Choosing operators to bound an observable: the out-of-plane π and unpaired electrons of nitrogen dioxide

Nitrogen dioxide (NO₂, SMILES O=N[O], with its heavy atoms numbered from the left). Bond lengths in Å: O1–N, N–O3 1.18. We keep 5 electrons in 4 localized ROHF/cc-pVDZ orbitals of the doublet, and freeze the other 18. Filled in the mean field: 1 = π(O1–N), 2 = π(N–O3). Half filled: 3 = σ*(O1–N–O3). Empty: 4 = π*(O1–N–O3).

Let a_p and b_p remove an up and a down electron from orbital p, and E_pq = a_p†a_q + b_p†b_q. Then H = Σ h_pq E_pq + ½ Σ (pq|rs) (E_pq E_rs − δ_qr E_ps) is defined by these rounded integrals, with h_pq = h_qp and (pq|rs) = (qp|rs) = (rs|pq). Any others are set to zero. That can drop small repulsion integrals. With that and the rounding, this H is only a model of the active space. Energies are in millihartree.
h11 = −2339, h22 = −2339, h33 = −2237, h44 = −2070, h12 = −137, h14 = 84, h24 = 84
(11|11) = 645, (11|22) = 318, (11|33) = 444, (11|44) = 493, (22|22) = 645, (22|33) = 444, (22|44) = 493, (33|33) = 553, (33|44) = 509, (44|44) = 570
(12|12) = 22, (13|13) = 13, (14|14) = 131, (23|23) = 13, (24|24) = 131, (34|34) = 28
(11|12) = −2, (11|14) = 104, (11|24) = −93, (22|12) = −2, (22|14) = −93, (22|24) = 104, (33|12) = 24, (33|14) = −43, (33|24) = −43, (44|12) = 29, (44|14) = −51, (44|24) = −51
(12|14) = −38, (12|24) = −38, (13|23) = 3, (13|34) = −7, (23|34) = −7

E₀ is the lowest energy of this finite-basis H for 5 electrons with total spin 1/2. ⟨H⟩ is linear in the moments γ_pq = ⟨E_pq⟩ and Γ(pq|rs) = ⟨E_pq E_rs⟩ − δ_qr γ_ps, the spin-free one- and two-electron reduced density matrices (RDMs). As H is real, we can take the state to be real, with γ_pq = γ_qp and Γ(pq|rs) = Γ(rs|pq) = Γ(qp|sr). Minimizing ⟨H⟩ over all values of the moments that meet a chosen set of necessary conditions is a semidefinite program, and gives a lower bound (the variational 2-RDM method, or bootstrap).

Our operators are the excitations E_pq, the triplet excitations M_pq = √6 b_p†a_q, the singlet pairs S_pq = b_q a_p + b_p a_q, the triplet pairs T_pq = √6 a_q a_p, the hole pairs S† and T†, and c_p = √2 a_p and c†. The square roots only clear fractions. Averaging a state over all directions of its spin leaves γ and Γ unchanged, so we always do so, for trial states too. Then γ and Γ determine the averages of our operators' products. Normal ordering gives
⟨E_pq†E_rs⟩ = δ_pr γ_qs + Γ(qp|rs)
⟨M_pq†M_rs⟩ = 3δ_pr γ_qs − Γ(qp|rs) − 2Γ(qs|rp)

The N-representability conditions that we impose are:
- Sum rules, two for the number of electrons and one for the total spin: Σ γ_pp = 5, Σ_r Γ(pq|rr) = 4γ_pq and Σ Γ(pq|qp) = −4.
- Box bounds: 0 ≤ γ_pp ≤ 2, 0 ≤ Γ(pp|qq) ≤ 4, and any other γ is within ±1 and Γ within ±2.
- ⟨A†A⟩ ≥ 0 for each single operator A above.
- The square O†O has ⟨O†O⟩ ≥ 0 for every real combination O of the operators in a chosen basis, so that their moment matrix ⟨A†B⟩ is positive semidefinite. It has a block for each type of operator, and the constant 1 counts as type E. Complete blocks give the P (S, T), Q (S†, T†) and G (E, M) conditions.

This H is small enough to diagonalize, so we do that first. To make a trial state, we take the main kets of the exact lowest state, and optimize and round their amplitudes. This trial state, which we don't normalize, gives an upper bound. In its kets, pq creates the singlet pair a_p†b_q† + a_q†b_p†, pp creates a_p†b_p†, and a lone p creates a_p†.
ψ = 50|11 22 3⟩ − 6|11 44 3⟩ − 6|22 44 3⟩ − |11 24 3⟩ − |12 44 3⟩ − |14 22 3⟩
Its energy is U ≈ −7357.772, and its correlation energy, counted from its first ket, is 33. The orbitals hold 1.97, 1.97, 1.00 and 0.06 electrons. By the gap we mean U minus the lower bound, and by a gain or loss a rise or fall of the lower bound. We also solve with complete blocks beforehand, and use that bound and E₀ to judge our progress and decide when to stop.

We want to bound X = γ44 in the lowest state with this number and spin. It is the number of electrons in orbital 4, and is 0.059 in ψ. That lowest state has ⟨H⟩ ≤ U, so we add that to the conditions, and find the least and the greatest X that they allow. We start with these operators in the basis:
Complete blocks: S†, T†

We first find the interval that complete blocks allow, so that we can stop if ours gets nearly as narrow. At each step we look for single operators or groups of up to three that would rule out the solution at either end, and shortlist them by cheap estimates that use ψ. We try each candidate by solving for both ends again, and keep the one that narrows the interval most per operator. Those that we show or work through are picked afterwards: the winner, the best for each end and for the energy, and a sample that favours the better ones. We give each with the lowest eigenvalue that its block would have at each end's solution, and with what it would gain for the energy's own lower bound. The ends are rounded outwards, and their rises and falls follow from the rounded ends. Choices are made before rounding, and ties or very near ties are broken arbitrarily. Gains, losses and computed bounds follow from the rounded gaps, so a very small gain or loss shows as zero. Moments, matrix entries, weights and other diagnostics are each rounded from unrounded values, so they can disagree in the last digits, or show as zero when small. Numbers are computed in floating point unless they are called proved. Proved bounds are also rounded outwards, and the proof rounds U up. By the minimizer we mean the optimal moments, taken near their analytic centre if they aren't unique.

Step 1. Now 0.007 ≤ X ≤ 0.338, and the gap is 29.18. We try 20 candidates, and show 9.
The solution with the least X has γ44 = 0.008 (0.06 in ψ), γ22 = 1.99, Γ(24|24) = −0.133 and Γ(24|42) = −0.006. For O = E24 + 0.07 E42,
⟨O†O⟩ = [γ44 + Γ(24|42)] + 0.0049[γ22 + Γ(24|42)] + 0.14Γ(24|24) = 0.0020 + 0.0097 − 0.0186 = −0.0069, against 0.0072 in ψ.
add | eigenvalue at the least X | at the greatest | rise of the least X | fall of the greatest | gain for the energy
E14, E24, E44 | −0.049 | −0.0086 | 0.002 | 0.000 | 1.30
E24, E42 | −0.0073 | 0.053 | 0.002 | 0.000 | 1.83
M11, M12, M21 | −0.0024 | −0.39 | 0.000 | 0.026 | 0.31
M14, M24, M44 | −0.18 | −0.43 | 0.001 | 0.035 | 4.15
M24, M44 | −0.12 | −0.015 | 0.001 | 0.000 | 0.66
M34, M43 | −0.0060 | −0.67 | 0.000 | 0.023 | 1.61
S14, S33, S44 | −0.12 | −1.2 | 0.001 | 0.061 | 3.75
S24, S33, S44 | −0.12 | −1.2 | 0.001 | 0.061 | 3.75
S33, S44 | −0.088 | −1.2 | 0.001 | 0.052 | 1.59
We keep S33 and S44.

Step 2. Now 0.008 ≤ X ≤ 0.286, and the gap is 27.59. We try 12 candidates, and show 7.
The solution with the least X has γ44 = 0.008 (0.06 in ψ), γ11 = 1.99, Γ(14|14) = −0.139 and Γ(14|41) = −0.006. For O = E14 + 0.07 E41,
⟨O†O⟩ = [γ44 + Γ(14|41)] + 0.0049[γ11 + Γ(14|41)] + 0.14Γ(14|14) = 0.0020 + 0.0097 − 0.0195 = −0.0078, against 0.0072 in ψ.
add | at the least | at the greatest | rise | fall | energy
E14, E24, E44 | −0.054 | −0.026 | 0.001 | 0.002 | 2.10
E14, E41 | −0.0075 | 0.0059 | 0.001 | 0.000 | 2.72
M12, M21, M44 | −0.019 | −0.19 | 0.000 | 0.034 | 5.56
S11 | −0.017 | −0.14 | 0.000 | 0.013 | 2.77
S11, S22 | −0.035 | −0.28 | 0.011 | 0.051 | 13.30
S12 | −0.00016 | −0.10 | 0.000 | 0.008 | 0.19
S22 | −0.017 | −0.14 | 0.000 | 0.013 | 2.77
We keep S11 and S22.

Step 3. Now 0.019 ≤ X ≤ 0.235, and the gap is 14.29. We try 10 candidates, and show 6.
The solution with the least X has Γ(14|44) = 0.09 (0.00 in ψ; coefficient −102 in ⟨H⟩, counting every term with this moment), γ44 = 0.02 (0.06 in ψ), Γ(11|44) = 0.02, Γ(14|41) = 0.00 and Γ(44|44) = 0.02. For O = M14 + M44,
⟨O†O⟩ = [3γ44 − 2Γ(11|44) − Γ(14|41)] + [3γ44 − 3Γ(44|44)] − 6Γ(14|44) = 0.02 + 0.00 − 0.54 = −0.52, against 0.067 in ψ.
add | at the least | at the greatest | rise | fall | energy
M11, M22 | −0.0015 | −0.10 | 0.000 | 0.013 | 0.74
M14, M24, M44 | −0.37 | −0.71 | 0.008 | 0.058 | 6.73
M14, M44 | −0.26 | −0.35 | 0.002 | 0.002 | 1.07
S12 | −0.011 | −0.13 | 0.001 | 0.025 | 2.61
S12, S14, S24 | −0.25 | −0.38 | 0.009 | 0.064 | 7.51
S14 | −0.17 | −0.23 | 0.002 | 0.003 | 0.81
We keep S12, which takes a singlet pair from π(O1–N) and π(N–O3).

Step 4. Now 0.020 ≤ X ≤ 0.210, and the gap is 11.68. We try 7 candidates, and show 6.
The solution with the greatest X has Γ(14|44) = 0.18 (0.00 in ψ; coefficient −102 in ⟨H⟩) and Γ(24|44) = 0.18 (0.00 in ψ; coefficient −102 in ⟨H⟩). For A = M44, B = M14 and C = M24,
⟨A†A⟩ = 3γ44 − 3Γ(44|44) = 0
⟨A†B⟩ = −3Γ(14|44) = −0.54, ⟨B†B⟩ = 3γ44 − 2Γ(11|44) − Γ(14|41) = 0.25
⟨A†C⟩ = −3Γ(24|44) = −0.54, ⟨B†C⟩ = −2Γ(12|44) − Γ(14|42) = −0.18, ⟨C†C⟩ = 3γ44 − 2Γ(22|44) − Γ(24|42) = 0.25
So O = A + 0.7B + 0.7C has ⟨O†O⟩ = −1.4, against 0.03 in ψ.
add | at the least | at the greatest | rise | fall | energy
M14, M24, M44 | −0.35 | −0.73 | 0.009 | 0.050 | 5.68
M14, M44 | −0.25 | −0.43 | 0.002 | 0.007 | 1.32
M24, M41, M44 | −0.25 | −0.51 | 0.004 | 0.011 | 2.30
M24, M44 | −0.25 | −0.43 | 0.002 | 0.007 | 1.32
S14 | −0.16 | −0.24 | 0.002 | 0.004 | 1.06
S24 | −0.16 | −0.24 | 0.002 | 0.004 | 1.06
We keep M14, M24 and M44.

Step 5. Now 0.0292 ≤ X ≤ 0.1598, and the gap is 6.00. We try 17 candidates, and show 6.
The solution with the least X has γ44 = 0.029 (0.059 in ψ). For A = M14, B = M41, C = M33 and D = M42,
⟨A†A⟩ = 3γ44 − 2Γ(11|44) − Γ(14|41) = 0.0417
⟨A†B⟩ = −3Γ(14|14) = 0.512, ⟨B†B⟩ = 3γ11 − 2Γ(11|44) − Γ(14|41) = 5.91
⟨A†C⟩ = −2Γ(13|34) − Γ(14|33) = −0.167, ⟨B†C⟩ = −2Γ(13|34) − Γ(14|33) = −0.17, ⟨C†C⟩ = 3γ33 − 3Γ(33|33) = 2.98
⟨A†D⟩ = −3Γ(14|24) = −0.03, ⟨B†D⟩ = 3γ12 − 2Γ(12|44) − Γ(14|42) = 0.00, ⟨C†D⟩ = −2Γ(23|34) − Γ(24|33) = −0.17, ⟨D†D⟩ = 3γ22 − 2Γ(22|44) − Γ(24|42) = 5.91
So O = A − 0.1B + 0.05C + 0.01D has ⟨O†O⟩ = −0.0093, against 0.010 in ψ.
add | at the least | at the greatest | rise | fall | energy
E14, E41 | 0 | −0.012 | 0.0000 | 0.0015 | 0.11
M22 | −0.0025 | −0.033 | 0.0001 | 0.0061 | 0.23
M33, M41, M42 | −0.027 | −0.068 | 0.0048 | 0.0215 | 1.96
M42 | −0.011 | −0.047 | 0.0004 | 0.0068 | 0.41
S14 | −0.0022 | −0.00023 | 0.0003 | 0.0000 | 0.08
S24 | −0.0022 | −0.00023 | 0.0003 | 0.0000 | 0.08
We keep M33, M41 and M42.

Step 6. Now 0.0340 ≤ X ≤ 0.1383, and the gap is 4.04. We try 12 candidates, and show 7.
The solution with the least X has γ44 = 0.0340 (0.059 in ψ), Γ(14|42) = 0.0051 (−0.008 in ψ; coefficient 0 in ⟨H⟩), γ22 = 1.98, Γ(14|24) = 0.018, Γ(14|41) = −0.021, Γ(24|24) = −0.180 and Γ(24|42) = −0.0212. For O = E24 − 0.4 E14 + 0.1 E42,
⟨O†O⟩ = [γ44 + Γ(24|42)] + 0.16[γ44 + Γ(14|41)] + 0.01[γ22 + Γ(24|42)] − 0.8Γ(14|42) + 0.2Γ(24|24) − 0.08Γ(14|24) = 0.0128 + 0.0021 + 0.0196 − 0.0041 − 0.0360 − 0.0014 = −0.0070, against 0.011 in ψ.
add | at the least | at the greatest | rise | fall | energy
E14, E24, E41 | −0.0062 | −0.039 | 0.0005 | 0.0038 | 0.27
E14, E24, E42 | −0.0062 | −0.039 | 0.0005 | 0.0038 | 0.27
E14, E41 | −0.0038 | −0.023 | 0.0002 | 0.0027 | 0.15
E21, E24, E42 | −0.0087 | −0.049 | 0.0009 | 0.0048 | 0.41
M12, M21 | −0.020 | −0.090 | 0.0047 | 0.0290 | 1.87
M22 | −0.0074 | −0.044 | 0.0012 | 0.0067 | 0.54
S24 | −0.000007 | −0.000034 | 0.0000 | 0.0000 | 0.00
We keep M12 and M21.

Step 7. Now 0.0387 ≤ X ≤ 0.1093, and the gap is 2.169. We try 10 candidates, and show 7.
The solution with the least X has γ44 = 0.039 (0.059 in ψ) and Γ(34|43) = −0.039 (−0.029 in ψ; coefficient 28 in ⟨H⟩). For A = E34 and B = E31,
⟨A†A⟩ = γ44 + Γ(34|43) = 0
⟨A†B⟩ = γ14 + Γ(13|34) = 0.050, ⟨B†B⟩ = γ11 + Γ(13|31) = 1.00
So O = A − 0.05B has ⟨O†O⟩ = −0.0025, against 0.034 in ψ.
add | at the least | at the greatest | rise | fall | energy
E12, E21 | −0.0034 | 0.0012 | 0.0006 | 0.0000 | 0.058
E31, E34 | −0.0025 | −0.0019 | 0.0002 | 0.0003 | 0.034
E32, E34 | −0.0025 | −0.0019 | 0.0002 | 0.0003 | 0.034
M11 | −0.0014 | −0.0025 | 0.0002 | 0.0004 | 0.040
M11, M22 | −0.0020 | −0.0073 | 0.0006 | 0.0014 | 0.160
S14 | −0.000001 | −0.000075 | 0.0000 | 0.0000 | 0.000
S24 | −0.000001 | −0.000075 | 0.0000 | 0.0000 | 0.000
We keep M11 and M22.

We have added 15 operators. We stop here, because little is left to gain in this way. A greedy search for the energy's bound, in which we allow larger groups, would have added the same ones.
basis | least X | greatest X | energy's gap
chosen for X | 0.039 | 0.108 | 2.009
complete | 0.040 | 0.106 | 1.849

For a proof, we bound H + fX from below with our basis, where 1/|f| is about the multiplier of the energy condition at each end. The certificates, rounded to rational numbers and verified in exact arithmetic, prove that in every state with this number and spin:
⟨H⟩ + 160X ≥ −7351.48, so ⟨H⟩ ≤ −7357.77 gives X ≥ 0.039.
⟨H⟩ − 93X ≥ −7367.80, so ⟨H⟩ ≤ −7357.77 gives X ≤ 0.108.
So we have proved 0.039 ≤ X ≤ 0.108 in the lowest state of this H with this number and spin. The exact state from our earlier diagonalization has X ≈ 0.066.